Ising model on the hcp lattice, with J₁, J₁′, J₃, W and h

The infinite hcp lattice consists of the integer points (x, y, z) with x − y ≡ 0 mod 3 for even z and x − y ≡ 1 mod 3 for odd z, with metric R² = x² + xy + y² + 2z². Each site has a spin σ = ±1, and H = Σ J σᵢσⱼ + Σ W σᵢσⱼσₖ − Σ h σᵢ, counting each pair once, with couplings labelled by symmetry class. W acts on every image of the equilateral triangle (0,0,0), (1,1,0), (1,0,1) (6 per site).

class | R² | example | pairs per site
1 | 3 | (0,0,0) to (1,1,0), Δz = 0 | 3
1′ | 3 | (0,0,0) to (1,0,1), Δz = ±1 | 3
3 | 8 | (0,0,0) to (0,0,2) | 1

Bound the ground-state energy per site, E₀, for (J₁, J₁′, J₃, W, h) = (3, 1, −1, 1, 12), (6, −1, 2, 1, 3), (4, −2, 1, 1, 23), (12, 4, 4, −4, 1) and (5, 2, 2, 1, 3).

With spatial averages M = ⟨σ⟩, C = ⟨σᵢσⱼ⟩ and T = ⟨σᵢσⱼσₖ⟩, the energy per site is E = 3J₁C₁ + 3J₁′C₁′ + J₃C₃ + 6WT − hM. An inequality that holds in every state of a small cluster can be averaged over all the cluster's symmetry images. That makes it a linear constraint on these moments in any configuration, periodic or not. Below, a, b, c, … are the values on a cluster's sites, in order, and brackets give the classes of their pairs. Each step adds a constraint that the last optimum violates, and minimizes E again. The steps were picked from a wider search, with the final certificate known.

For (3, 1, −1, 1, 12), E = −12M + 9C₁ + 3C₁′ − C₃ + 6T. Term by term, E ≥ −31 at the moments (M, C₁, C₁′, C₃, T) = (1, −1, −1, 1, −1).
On the pair a (0,0,0), b (1,1,0) [in class 1], L₁ = ⟨(1−a)(1−b)⟩ = 1 − 2M + C₁ ≥ 0. It was −2 at the last optimum; now linear programming gives E ≥ −19 at (0, −1, −1, 1, −1).
On the equilateral triangle a (0,0,0), b (1,1,0), c (1,0,1) [ab in class 1; ac, bc in 1′], ⟨(a+b+c)²⟩ = 3 + 2C₁ + 4C₁′ ≥ 1, as the sum is odd, so L₂ = 1 + C₁ + 2C₁′ ≥ 0. It was −2; now E ≥ −16 at (0, −1, 0, 1, −1).
On (0,0,0), (1,1,0), (−1,2,0) [all pairs in class 1], (a+b+c)² ≥ 1 gives L₃ = 1 + 3C₁ ≥ 0. It was −2; now E ≥ −15 at (1/3, −1/3, −1/3, 1, −1).
On the regular tetrahedron a (2,−1,0), b (0,0,0), c (1,1,0), d (1,0,1) [ab, ac, bc in 1; ad, bd, cd in 1′], ⟨(a+b+c+d−1)²⟩ = 5 − 8M + 6C₁ + 6C₁′ ≥ 1, so L₄ = 2 − 4M + 3C₁ + 3C₁′ ≥ 0. It was −4/3; now E ≥ −41/3 at (1/3, −1/3, 1/9, 1, −1).
On (0,0,0), (1,1,0), (1,0,1) [ab in 1; ac, bc in 1′; abc in T], L₅ = ⟨(1−a)(1−b)(1+c)⟩ = 1 − M + C₁ − 2C₁′ + T ≥ 0. It was −8/9; now E ≥ −85/7 at (5/7, 3/7, −1/7, 1, −1).
On (0,0,0), (1,0,1) [in class 1′], L₆ = ⟨(1−a)(1−b)⟩ = 1 − 2M + C₁′ ≥ 0. It was −4/7; now E ≥ −203/17 at (7/17, 1/17, −3/17, 1, −1).
On (0,0,0), (1,1,0), (1,0,1) [ab in class 1; abc in T], ⟨(1−a)(1+b)(1−c) + (1+a)(1−b)(1−c)⟩ = 2 − 2M − 2C₁ + 2T, so L₇ = 1 − M − C₁ + T ≥ 0. It was −8/17; now E ≥ −59/5 at (1/5, −1/5, −1/5, 1, −1).
On the regular tetrahedron a (2,−1,0), b (0,0,0), c (1,1,0), d (1,0,1) [ab, ac, bc in class 1; abd, acd, bcd in T], ⟨(1−a)(1−b)(1−c)(1+d) + (1+a)(1+b)(1+c)(1+d)⟩ = 2 + 2M + 6C₁ + 6T, so L₈ = 1 + M + 3C₁ + 3T ≥ 0. It was −12/5; now E ≥ −10 at (1/2, 0, 0, 1, −1/2).
The certificate is E + 10 = (9/4)L₄ + (15/8)L₅ + (15/8)L₇ + (3/4)L₈ + (1 − C₃), in which no term is negative. From above, a search of periodic cells suggests σ = −1 only at (0,0,0), (0,2,1), with periods (0,0,2), (2,2,0), (−2,4,0) (8-site cell, D0₁₉ order). Per cell 12 of 24, 12 of 24 and 0 of 8 pairs are antiparallel, which matches the optimum, so E₀ = −10.
Relative to the ordering energy (a uniformly random configuration’s energy minus this one’s), 10, the gap went 210%, 90%, 60%, 50%, 37%, 21%, 19%, 18%, 0, and dropping one constraint reopens it to 18% (L₈). Dropping just L₄, L₅ or L₇ costs nothing. For general couplings the multipliers are (2J₁ + 2J₁′ − 2W + h)/8 on L₄, (6J₁ − 18J₁′ − 6W + 3h)/16 on L₅, (6J₁′ + 42W + 3h − 18J₁)/16 on L₇, (2J₁ + 2J₁′ + 10W − h)/8 on L₈ and −J₃ on (1 − C₃). Varying J₁′ alone, the proof holds for −2 ≤ J₁′ ≤ 8/3. Above 8/3 the structure is beaten by σ = −1 only where 2x − 5y ≡ 0, 3, 11, 14, 15, 23 mod 24 (16-site cell), with moments (1/4, 1/6, −1/2, 1, −7/12).

For (6, −1, 2, 1, 3), E = −3M + 18C₁ − 3C₁′ + 2C₃ + 6T. With L₁ to L₈, E ≥ −10 at (1/3, −1/3, 1/9, −1, −1/9).
On (0,0,0), (0,0,2) [in class 3], L₉ = ⟨(1−a)(1−b)⟩ = 1 − 2M + C₃ ≥ 0. It was −2/3; now E ≥ −9 at (0, −1/3, 1/3, −1, 0).
On (0,0,0), (1,0,1), (0,0,2) [ab, bc in 1′; ac in 3], (a−b+c)² ≥ 1 gives L₁₀ = 1 − 2C₁′ + C₃ ≥ 0. It was −2/3; now E ≥ −44/5 at (1/5, −1/3, 1/5, −3/5, −1/15).
On the tetrahedron a (1,0,−1), b (0,0,0), c (1,1,0), d (1,0,1), add these lines, whose means follow the arrows:
  −(a + d) → −2M
  −(ab + ac + bd + cd) → −4C₁′
  2ad → 2C₃
  abc + bcd → 2T
Over 2⁴ states the least sum is −2, so L₁₁ = 1 − M − 2C₁′ + C₃ + T ≥ 0. It was −4/15; now E ≥ −26/3 at (1/3, −1/3, 1/9, −1/3, −1/9).
The certificate is E + 26/3 = (25/6)L₃ + L₅ + (3/2)L₈ + (3/2)L₉ + (1/2)L₁₁. Take σ = −1 only where x + z ≡ 0 mod 3 (6-site cell). Per cell 12 of 18, 8 of 18 and 4 of 6 pairs are antiparallel, which matches the optimum, so E₀ = −26/3.
Relative to the ordering energy, 26/3, the gap went 15%, 3.8%, 1.5%, 0, and dropping one constraint reopens it to 81% (L₃), 42% (L₈) or 1.5% (L₁₁). Dropping just L₅ or L₉ costs nothing. As C₁′ = 1/9 − (1/9)L₃ − (1/6)L₅ + (1/6)L₈ + (1/3)L₉ − (1/3)L₁₁, any configuration within ε of E₀ has 1/9 − (2/3)ε ≤ C₁′ ≤ 1/9 + (2/9)ε.

For (4, −2, 1, 1, 23), E = −23M + 12C₁ − 6C₁′ + C₃ + 6T. With L₁ to L₁₁, E ≥ −29/2 at (1/2, 0, 0, 0, −1/2).
On the triangular bipyramid a (1,0,−1), b (2,−1,0), c (0,0,0), d (1,1,0), e (1,0,1) [bc, bd, cd in 1; ab, ac, ad, be, ce, de in 1′; ae in 3], ⟨(a+b+c+d+e−2)²⟩ = 9 − 20M + 6C₁ + 12C₁′ + 2C₃ ≥ 1, so L₁₂ = 4 − 10M + 3C₁ + 6C₁′ + C₃ ≥ 0. It was −1; now E ≥ −68/5 at (3/5, 1/5, 1/5, 1/5, −1/5).
The certificate is E + 68/5 = (39/10)L₁ + (57/10)L₅ + (3/10)L₇ + (1/10)L₉ + (9/10)L₁₂. Take σ = −1 only where 2x − z ≡ 0 mod 5 (10-site cell). Per cell 12 of 30, 12 of 30 and 4 of 10 pairs are antiparallel, which matches the optimum, so E₀ = −68/5.
Relative to the ordering energy, 68/5, the gap went 6.6%, 0, and dropping one constraint reopens it to 17% (L₁), 21% (L₅) or 6.6% (L₁₂). Dropping just L₇ or L₉ costs nothing. The simpler choice of σ = −1 only at (0,0,0), (0,2,1), with periods (0,0,2), (2,2,0), (−2,4,0) (8-site cell, D0₁₉ order) has moments (1/2, 0, 0, 1, −1/2), so the certificate's nonzero term is L₉ = 1, and it lies (1/10)·1 = 1/10 above the lower bound.

For (12, 4, 4, −4, 1), E = −M + 36C₁ + 12C₁′ + 4C₃ − 24T. With L₁ to L₁₂, E ≥ −44 at (0, −1/3, −1/3, −1, 1).
On the sites of L₁₀, (a+b+c)² ≥ 1 gives L₁₃ = 1 + 2C₁′ + C₃ ≥ 0. It was −2/3; now E ≥ −124/3 at (0, −1/3, −1/3, −1/3, 1).
On the sites of L₈, ⟨(1−a)(1−b)(1−c)(1−d) + (1+a)(1+b)(1+c)(1−d)⟩ = 2 − 2M + 6C₁ − 6T, so L₁₄ = 1 − M + 3C₁ − 3T ≥ 0. It was −3; now E ≥ −73/3 at (−1, −1/3, −1/3, −1/3, 1/3).
On the sites of L₉, L₁₅ = ⟨(1+a)(1+b)⟩ = 1 + 2M + C₃ ≥ 0. It was −4/3; now E ≥ −59/3 at (−1/3, −1/3, −1/3, −1/3, 1/9).
On the sites of L₅, L₁₆ = ⟨(1+a)(1+b)(1+c)⟩ = 1 + 3M + C₁ + 2C₁′ + T ≥ 0. It was −8/9; now E ≥ −123/7 at (−1/7, −1/3, −1/7, −5/7, 1/21).
On the sites of L₁₂, ⟨(a+b+c+d+e)²⟩ = 5 + 6C₁ + 12C₁′ + 2C₃ ≥ 1, so L₁₇ = 2 + 3C₁ + 6C₁′ + C₃ ≥ 0. It was −4/7; now E ≥ −83/5 at (−1/5, −1/3, −1/15, −3/5, 1/15).
The certificate is E + 83/5 = (17/10)L₃ + (83/10)L₁₄ + (23/10)L₁₅ + (9/10)L₁₆ + (17/10)L₁₇. Take σ = +1 only where 2x − z ≡ 0, 1 mod 5 (10-site cell). Per cell 20 of 30, 16 of 30 and 8 of 10 pairs are antiparallel, which matches the optimum, so E₀ = −83/5.
Relative to the ordering energy, 83/5, the gap went 165%, 149%, 47%, 18%, 5.9%, 0, and dropping one constraint reopens it to 141% (L₁₄), 6.9% (L₁₅), 14% (L₁₆) or 5.9% (L₁₇). Dropping just L₃ costs nothing. For general couplings the multipliers are (10J₁ − 6J₁′ + 2J₃ + 22W + h)/10 on L₃, (J₁′ − 2J₃ − 22W − h)/10 on L₁₄, (8J₃ − 4J₁′ − 2W − h)/10 on L₁₅, (3J₁′ − 6J₃ − 6W − 3h)/10 on L₁₆ and (4J₁′ + 2J₃ + 2W + h)/10 on L₁₇. Varying h alone, the proof holds for −16 ≤ h ≤ 4. Above 4 the structure is beaten by σ = −1 only where 2x + 2y + z ≡ 0, 1 mod 4 (4-site cell), with moments (0, −1/3, 0, −1, 0).

For (5, 2, 2, 1, 3), E = −3M + 15C₁ + 6C₁′ + 2C₃ + 6T. With L₁ to L₁₇, E ≥ −38/5 at (1/5, −1/3, −1/15, −3/5, −1/15).
The certificate is E + 38/5 = (17/10)L₃ + (3/5)L₄ + 2L₈ + (13/10)L₉ + (7/10)L₁₇. Take σ = −1 only where 2x − z ≡ 0, 1 mod 5 (10-site cell). Per cell 20 of 30, 16 of 30 and 8 of 10 pairs are antiparallel, which matches the optimum, so E₀ = −38/5.
Relative to the ordering energy, 38/5, dropping one constraint reopens the gap to 50% (L₈), 2.6% (L₉) or 5.3% (L₁₇). Dropping just L₃ or L₄ costs nothing. As T = −1/15 − (11/30)L₃ + (1/15)L₄ + (1/3)L₈ + (1/30)L₉ − (1/30)L₁₇, any configuration within ε of E₀ has −1/15 − (11/51)ε ≤ T ≤ −1/15 + (1/6)ε.

The searches whose results were kept took 1 s.